Two-dimensional Be³⁺ at 0.3 bohr from a hard wall, in an electric field of 250: a lower bound from the local energy, built term by term

An electron moves in the xz plane at distance r from a nucleus of charge 4 fixed at the origin. An electric field of 250 is parallel to z. A hard wall confines it to z ≥ −0.3. E is the ground-state energy. In atomic units
  H = −∇²/2 + V, with V = 250z − 4/r.
A large variational calculation gives E ≈ −36.6973 (computed). The task is to prove a lower bound without a basis set.

The configurations are |z| ≤ r with z ≥ −0.3. The lowest state is unique and has no nodes, so it is a function of r and z. With Δ = ∇²,
  |∇r|² = 1, |∇z|² = 1, ∇r·∇z = z/r, Δr = 1/r, Δz = 0.

The local energy of φ = exp(−S) is
  W = Hφ/φ = V + ΔS/2 − |∇S|²/2.
For any state ψ of this form, integration by parts gives ⟨ψ|H − W|ψ⟩ = ∫|∇ψ − ψ∇φ/φ|²/2 ≥ 0, so E ≥ inf W (Barta's inequality). Here S must be finite inside the region. It may have cusps, but no kink across a line, which would add a delta function to W. W is concave in the coefficients of S, so optimizing them is a convex problem with one constraint for each configuration, and only a few constraints are active. Adding a multiple of f to S changes W at the rate Δf/2 − ∇S·∇f. It can raise the best bound by at most its coefficient times the sum of these rates, weighted by the active constraints' Lagrange multipliers. Limits are for ε → 0⁺. Where W diverges, the constraint is that its leading coefficient is not negative, and the rates are those of that coefficient. The rates use the printed coefficients. Multipliers and optimized values are only computed. The multipliers add up to 1, apart from those where W diverges, and negligible ones are left out. “Proved” means that W ≥ the bound, with its denominators cleared, was verified rigorously for all configurations by Bernstein subdivision. Proved bounds are rounded down, and the gaps and their percentages come from the bounds and E as printed.

Start with S = αr + βz + γ ln(0.3 + z), for which
  W = (α − 8)/(2r) − α²/2 + 250z − γ/(2(0.3 + z)²) − (β + γ/(0.3 + z))²/2 − αz(β + γ/(0.3 + z))/r.
With γ = −0.6, β = 5.6 and α = 8.2, E ≥ −60 is proved, which leaves a gap of 23 to the computed E.
At the optimum, the active constraints are:
  (1) r = 0.22, z = −0.22 (along −z): multiplier 0.45
  (2) r = 0.019, z = 0.019 (along +z): multiplier 0.36
  (3) r = 1/ε + 0.16, z = −0.16 (far away, at 90° to +z): W → −α²/2 − β²/2 − 50βγ/7 − 1250γ²/49 − 1250γ/49 − 40, multiplier 0.19
Constraint (1) lies on r = −z, where
  W = (8 − α)/(2z) + 250z − γ/(2(0.3 + z)²) − (α − β − γ/(0.3 + z))²/2.

Each new term comes from a scan of simple ones, with constants sized from the variational wave function. Every candidate in turn is added, with all the coefficients roughly optimized, and one is picked by how much of the gap it closes, with a penalty for a long Δf. The other candidates shown are sampled afterwards, favouring those that gain, but leaving out any that beat it or nearly tie. Pairs of the candidates shown are tried too, though some may be skipped. A pair is kept only if it looks clearly better than those tried that include the term picked and have no tiny coefficient. The search also tries dropping a term that it added earlier, or changing any constant in it. These tries are reported only when they are adopted.

Round 1. About 50 candidates are tried for a term δf, including these:
  f = z²/(0.3 + r)², Δf = 2/(0.3 + r)² − 10z²/(r(0.3 + r)³) + 6z²/(0.3 + r)⁴.
  f = ln(0.3 + r), Δf = 1/(r(0.3 + r)) − 1/(0.3 + r)².
  f = z/(0.02 + r²), Δf = 8r²z/(0.02 + r²)³ − 8z/(0.02 + r²)².
  f = z²/(0.05 + r)², Δf = 2/(0.05 + r)² − 10z²/(r(0.05 + r)³) + 6z²/(0.05 + r)⁴.
  f = 1/(0.5 + r − z), Δf = −1/(r(0.5 + r − z)²) + 4/(0.5 + r − z)³ − 4z/(r(0.5 + r − z)³).
With all the coefficients optimized again:
  f | rates at (1), (2), (3) | weighted sum | best δ | bound
  z²/(0.3 + r)² | −12, 2.8, 0 | −4.4 | −2.0 | −54.1
  ln(0.3 + r) | −17, 40, 0 | 6.8 | 2.5 | −56.5
  z/(0.02 + r²) | −6.3, −740, 0 | −270 | −0.070 | −50.5
  z²/(0.05 + r)² | −26, −100, 0 | −48 | −0.071 | −56.4
  1/(0.5 + r − z) | 25, −110, 0 | −28 | −0.94 | −42.2
Keep 1/(0.5 + r − z), so that S = αr + βz + γ ln(0.3 + z) + δ/(0.5 + r − z).
With δ = −1, γ = −1, β = 9.4 and α = 4.8, E ≥ −42.5 is proved, which leaves a gap of 5.8.
At the optimum, the active constraints are:
  (1) r = 0.045, z = 0.011 (at 76° to +z): multiplier 0.56
  (2) r = 0.173, z = −0.173 (along −z): multiplier 0.44
  (3) r = 0.3, z = ε − 0.3 (at the wall, along −z): ε²W → −γ²/2 − γ/2, multiplier 8.4

Round 2. About 50 candidates are tried for a term ηf, including these:
  f = z/(0.02 + r²).
  f = 1/(0.05 + r − z), Δf = −1/(r(0.05 + r − z)²) + 4/(0.05 + r − z)³ − 4z/(r(0.05 + r − z)³).
  f = r²/(0.3 + r), Δf = 4/(0.3 + r) − 5r/(0.3 + r)² + 2r²/(0.3 + r)³.
  f = 1/(0.2 + r + z), Δf = −1/(r(0.2 + r + z)²) + 4/(0.2 + r + z)³ + 4z/(r(0.2 + r + z)³).
  f = ln(0.1 + r), Δf = 1/(r(0.1 + r)) − 1/(0.1 + r)².
  f = ln(0.03 + r² − z²), Δf = 2/(0.03 + r² − z²) − 4r²/(0.03 + r² − z²)² + 4z²/(0.03 + r² − z²)².
With all the coefficients optimized again:
  f | rates at (1), (2), (3) | weighted sum | best η | bound
  z/(0.02 + r²) | −280, 87, 0 | −120 | −0.020 | −40.2
  1/(0.05 + r − z) | 1600, 120, 0 | 950 | 0.00068 | −41.8
  r²/(0.3 + r) | 2.7, −1.0, 0 | 1.1 | 1.8 | −40.4
  1/(0.2 + r + z) | 190, −72, 0 | 75 | 0.013 | −41.6
  ln(0.1 + r) | −9.0, −18, 0 | −13 | −0.20 | −40.4
  ln(0.03 + r² − z²) | 5.6, 33, 0 | 18 | 0.090 | −41.0
Keep z/(0.02 + r²), so that S = αr + βz + γ ln(0.3 + z) + δ/(0.5 + r − z) + ηz/(0.02 + r²).
With η = −0.02, δ = −0.67, γ = −1, β = 9.43 and α = 5.6, E ≥ −40.4 is proved, which leaves a gap of 3.7.
At the optimum, the active constraints are:
  (1) r = 0.162, z = −0.162 (along −z): multiplier 0.42
  (2) r = 0.067, z = −0.067 (along −z): multiplier 0.24
  (3) r = 0.032, z = 0.022 (at 47° to +z): multiplier 0.2
  (4) r = 0.102, z = 0.095 (at 21° to +z): multiplier 0.14
  (5) r = 0.3, z = ε − 0.3 (at the wall, along −z): ε²W → −γ²/2 − γ/2, multiplier 6.5

Round 3. About 50 candidates are tried for a term ζf, including these:
  f = z²/r, Δf = 2/r − 3z²/r³.
  f = z³/(0.3 + r)³, Δf = 6z/(0.3 + r)³ − 21z³/(r(0.3 + r)⁴) + 12z³/(0.3 + r)⁵.
  f = z³/r², Δf = 6z/r² − 8z³/r⁴.
  f = z², Δf = 2. It makes ε²W → −2ζ² at r = 1/ε, z = 1/ε, so ζ = 0.
  f = 1/(0.4 + z), Δf = 2/(0.4 + z)³.
  f = ln(0.03 + r² − z²).
With all the coefficients optimized again:
  f | rates at (1), (2), (3), (4), (5) | weighted sum | best ζ | bound
  z²/r | −8.4, −12, 2.3, −14, 0 | −7.9 | −0.039 | −40.0
  z³/(0.3 + r)³ | 2.7, −0.78, 1.2, −2.2, 0 | 0.88 | 1.0 | −39.6
  z³/r² | 12, 19, 18, −15, 0 | 11 | 0.014 | −40.1
  1/(0.4 + z) | −20, −12, 61, 56, 0 | 8.8 | 0.048 | −39.9
  ln(0.03 + r² − z²) | 33, 33, 22, 22, 0 | 29 | 0.072 | −38.7
Keep ln(0.03 + r² − z²), so that S = αr + βz + γ ln(0.3 + z) + δ/(0.5 + r − z) + ηz/(0.02 + r²) + ζ ln(0.03 + r² − z²).
With ζ = 0.07, η = −0.022, δ = −0.62, γ = −1, β = 9.21 and α = 5.62, E ≥ −38.73 is proved, which leaves a gap of 2.0.

So far, S = 5.62r + 9.21z − ln(0.3 + z) − 0.62/(0.5 + r − z) − 0.022z/(0.02 + r²) + 0.07 ln(0.03 + r² − z²)
gives E ≥ −38.73. The gap is 8.7% of the first one. Optimized, all the terms give −38.7, and leaving out one that was added earlier would give:
  without 1/(0.5 + r − z): −49.8
  without z/(0.02 + r²): −41.0

The search went further. Those steps are left out, as each gained little or was not proved, but they did lead to a better bound. The best one proved is E ≥ −38.32, which leaves a gap of 1.6, and comes from
  S = 5.45r + 10.14z − ln(0.3 + z) − 0.65/(0.5 + r − z) − 0.019z/(0.02 + r²) + 0.09 ln(0.03 + r² − z²) − 0.4 ln(0.4 + z) + 0.5z³/(0.3 + r)³.